Six strictly correlated electrons in a dome-shaped dot with an exponential core

In the continuous plane, six electrons have a density ρ that is the sum of a part ∝ exp(−2r), holding 2, and a part ∝ (1 − r²/36) for r < 6, holding 4. Pairs at distance d repel with w = 1/d. V is the least mean repulsion of any plan, a joint distribution of the 6 positions with density ρ.

Bounds on V are rounded outwards (lower ones down, upper ones up), and percentages come from the printed numbers.

A first bound uses only ∫r²ρ = 2·1.5 + 4·12 = 51. As Σ_{i<j} d² = 6Σ|r_i|² − |Σr_i|², the mean d² of the 15 pairs is at most (2/5)·51 = 20.4, and since w is falling and convex in d², V is at least 15 times w at that d²: V ≥ 3.32.

Upper bounds. The mean number N(r) within r is 1, 2, … at r = 0.745, 1.43, 2.32, 3.27, 4.25. Cut ρ into 2400 thin annuli of equal weight, deal them into 400 equally likely configurations, optimize each one's angles and rotate it at random. Placing electrons at N(r) = t, 1 + t, 2 + t, … for 0 < t < 1 gives V ≤ 4.52146, the zigzag t, 2 − t, 2 + t, 4 − t, 4 + t, … gives 4.44310, and annealing the deal gives 4.43897 (6 s).

Lower bounds. Suppose w ≥ g = u(r) + u(r′) + Σ_{l≤L} K_l(r, r′) cos lθ at all radii and mutual angles θ, where each kernel K_l is positive semidefinite. Summed over all pairs and self-pairs, its term is a sum of squared multipole moments, which average at least those of ρ (zero for l > 0). So V ≥ 5∫ρu + ½∬ρρK₀ − ½Σ∫ρK_l(r, r). A semidefinite program finds g in 18 radial splines, and interval arithmetic checks it everywhere, lowering it slightly where needed. Gaps to the best plan are relative to its repulsion:
L | unknowns | V ≥ | gap | time | g at r = r′ = 2.3
0 | 171 | 3.76417 | 15% | 5 s | 0.217
1 | 342 | 4.35677 | 1.9% | 7 s | 0.299 + 0.098 cos θ
2 | 513 | 4.43592 | 0.069% | 6 s | 0.336 + 0.147 cos θ + 0.028 cos 2θ
3 | 684 | 4.43667 | 0.052% | 7 s | 0.337 + 0.148 cos θ + 0.030 cos 2θ + 0.001 cos 3θ
4 | 855 | 4.43703 | 0.044% | 9 s | 0.338 + 0.150 cos θ + 0.031 cos 2θ + 0.001 cos 3θ
Terms of g under 0.0005 in size are left out.

So 4.43703 ≤ V ≤ 4.43897. What follows is uncertified.

The bound's derivative approximates the Kantorovich potential v = δV/δρ; a trap −v would balance the repulsion. The last three columns are averages over the best plan, for an electron at r and for the count within r:
r | N(r) | ρ | v − v(5.3) | r² × outward force | distance to nearest neighbour | count's variance
0.25 | 0.19 | 0.84 | 1.83 | 0.02 | 1.6 | 0.16
0.51 | 0.60 | 0.53 | 1.72 | 0.13 | 1.4 | 0.24
0.83 | 1.14 | 0.31 | 1.54 | 0.41 | 1.4 | 0.22
1.2 | 1.70 | 0.18 | 1.32 | 0.86 | 1.6 | 0.39
1.6 | 2.21 | 0.12 | 1.09 | 1.38 | 1.7 | 0.23
2.1 | 2.76 | 0.081 | 0.841 | 1.96 | 2.2 | 0.21
2.6 | 3.29 | 0.064 | 0.641 | 2.46 | 2.6 | 0.21
3.1 | 3.82 | 0.054 | 0.476 | 2.87 | 2.9 | 0.23
3.6 | 4.35 | 0.046 | 0.338 | 3.28 | 3.3 | 0.43
4.1 | 4.86 | 0.038 | 0.220 | 3.64 | 3.5 | 0.13
4.7 | 5.40 | 0.027 | 0.101 | 4.04 | 3.9 | 0.24
5.3 | 5.81 | 0.016 | 0 | 4.33 | 4.5 | 0.16

How closely the rounded series for g follow w at r = r′ = 2.3 (rounded and not yet lowered, they can slightly exceed it):
θ | w | L = 1 | L = 2 | L = 4
15° | 1.665 | 0.394 | 0.502 | 0.510
30° | 0.840 | 0.384 | 0.477 | 0.483
45° | 0.568 | 0.368 | 0.440 | 0.443
60° | 0.435 | 0.348 | 0.396 | 0.397
75° | 0.357 | 0.324 | 0.350 | 0.349
90° | 0.307 | 0.299 | 0.308 | 0.307
105° | 0.274 | 0.274 | 0.274 | 0.273
120° | 0.251 | 0.250 | 0.249 | 0.249
150° | 0.225 | 0.214 | 0.223 | 0.224
180° | 0.217 | 0.201 | 0.217 | 0.218

Each program's dual is a relaxed pair distribution. In any plan 6 + 2⟨Σ_{i<j} cos lθ⟩ is a mean square, but these distributions need to keep it nonnegative only for l ≤ L:
l | L = 1 | L = 2 | L = 4 | plan
1 | 0.5 | 0.1 | 0.1 | 0.05
2 | −18 | 2.7 | 2.9 | 2.8
3 | 17 | −2.9 | 0.3 | 0.2
4 | 19 | 20 | 19 | 18
5 | −4 | −1.8 | 1.6 | 1.9
6 | 2.4 | 6 | 7 | 8

Some of the plan's configurations, as radii and angles from the outermost, with their repulsion before rounding:
5.7 at 0°, 3.2 at 148°, 2.6 at 232°, 1.8 at 67°, 1.5 at 319°, 0.17 at 172°: repulsion 4.43
5.1 at 0°, 3.4 at 154°, 3.0 at 241°, 1.7 at 71°, 1.2 at 323°, 0.33 at 177°: repulsion 4.44
4.8 at 0°, 3.7 at 167°, 2.8 at 256°, 2.0 at 83°, 1.0 at 341°, 0.45 at 180°: repulsion 4.44
4.5 at 0°, 4.0 at 180°, 2.4 at 268°, 2.4 at 92°, 0.83 at 0°, 0.57 at 180°: repulsion 4.45
4.3 at 0°, 4.3 at 179°, 2.4 at 269°, 2.3 at 90°, 0.72 at 359°, 0.69 at 180°: repulsion 4.44